Eight impenetrable particles of unequal masses

Point particles of masses 3, 2, 3, 4, 2, 6, 6 and 6 keep that order in a hard box of length 1. H = −Σ(1/mᵢ)∂ᵢ², and ψ vanishes at every contact, so this is a billiard in an 8-simplex. Bound its ground energy E, in units of π².

Bounds are rounded outwards (lower ones down, upper ones up). Percentages come from the printed bounds.

Equal masses m are free fermions with E = 204/m, and adding mass lowers E, so 34 ≤ E ≤ 102.

Let s₀, …, s₈ be the gaps. Their product φ is positive, and its local energy Hφ/φ, whose minimum is a lower bound (Barta), is 2/(3s₀s₁) + 1/(s₁s₂) + 2/(3s₂s₃) + 1/(2s₃s₄) + 1/(s₄s₅) + 1/(3s₅s₆) + 1/(3s₆s₇) + 1/(3s₇s₈). Apply AM–GM with the weights (8, 7, 6, 5, 8, 4, 4, 6)/48. The resulting monomial is least at s = (8, 15, 13, 11, 13, 12, 8, 10, 6)/96, so π²E ≥ 8×48³/(6⁶·8¹⁶·10¹⁰·11¹¹·12¹²·13²⁶·14⁷·15¹⁵·16⁸·18⁶·20⁵·24¹⁶·36⁶)^(1/48), or E ≥ 35.61.

Dropping the kinetic energy of every (k + 1)-th particle turns it into a wall that may stand anywhere. A block between walls costs e/length², and by Hölder the blocks together cost at least (Σ∛e)³. Unequal blocks are triangles and tetrahedra, certified by finite elements. Their e and all cube roots are rounded down.

k | frozen particles | blocks' masses and e | cost
1 | 1, 3, 5, 7 | (2) 1/2; (4) 1/4; (6) 1/6; (6) 1/6 | (0.793 + 0.629 + 0.550 + 0.550)³ ≥ 16.04
1 | 2, 4, 6, 8 | (3) 1/3; (3) 1/3; (2) 1/2; (6) 1/6 | (0.693 + 0.693 + 0.793 + 0.550)³ ≥ 20.32
2 | 1, 4, 7 | (2, 3) 2.062; (2, 6) 1.555; (6) 1/6 | (1.272 + 1.158 + 0.550)³ ≥ 26.46
2 | 2, 5, 8 | (3) 1/3; (3, 4) 1.450; (6, 6) 5/6 | (0.693 + 1.131 + 0.941)³ ≥ 21.13
2 | 3, 6 | (3, 2) 2.062; (4, 2) 1.821; (6, 6) 5/6 | (1.272 + 1.221 + 0.941)³ ≥ 40.49
3 | 1, 5 | (2, 3, 4) 4.953; (6, 6, 6) 7/3 | (1.704 + 1.326)³ ≥ 27.81
3 | 2, 6 | (3) 1/3; (3, 4, 2) 5.043; (6, 6) 5/6 | (0.693 + 1.714 + 0.941)³ ≥ 37.52
3 | 3, 7 | (3, 2) 2.062; (4, 2, 6) 3.962; (6) 1/6 | (1.272 + 1.582 + 0.550)³ ≥ 39.44
3 | 4, 8 | (3, 2, 3) 5.325; (2, 6, 6) 3.665 | (1.746 + 1.541)³ ≥ 35.51

Each particle moves in k of its k + 1 rows, so E ≥ 16.04 + 20.32 ≥ 36.36, E ≥ (26.46 + 21.13 + 40.49)/2 ≥ 44.04 and E ≥ (27.81 + 37.52 + 39.44 + 35.51)/3 ≥ 46.76. From above, try Πsᵃ, with a power a for each gap.

gap | adjacent Σ1/m | a | Σ(1/m)/(2a − 1) | mean s
s₀ | 1/3 | 5/4 | 2/9 | 3.5/35 = 0.100
s₁ | 1/3 + 1/2 = 5/6 | 7/4 | 1/3 | 4.5/35 = 0.129
s₂ | 1/2 + 1/3 = 5/6 | 7/4 | 1/3 | 4.5/35 = 0.129
s₃ | 1/3 + 1/4 = 7/12 | 3/2 | 7/24 | 4/35 = 0.114
s₄ | 1/4 + 1/2 = 3/4 | 7/4 | 3/10 | 4.5/35 = 0.129
s₅ | 1/2 + 1/6 = 2/3 | 3/2 | 1/3 | 4/35 = 0.114
s₆ | 1/6 + 1/6 = 1/3 | 5/4 | 2/9 | 3.5/35 = 0.100
s₇ | 1/6 + 1/6 = 1/3 | 5/4 | 2/9 | 3.5/35 = 0.100
s₈ | 1/6 | 1 | 1/6 | 3/35 = 0.086

With Σ(2a + 1) = 35 and the fourth column's sum, Dirichlet's integral gives π²E ≤ 34×33×(97/40)/4. A polynomial factor improves on it:

degree | terms | E ≤ | excess over 46.76 | time
0 | 1 | 68.92 | 47% | 6 ms
1 | 9 | 68.53 | 47% | 7 ms
2 | 45 | 63.35 | 35% | 10 ms
3 | 165 | 61.95 | 32% | 50 ms

So 46.76 ≤ E ≤ 61.95, where the lower bound is that of k = 3. The last trial state has the mean gaps (0.097, 0.132, 0.133, 0.118, 0.128, 0.121, 0.097, 0.096, 0.078).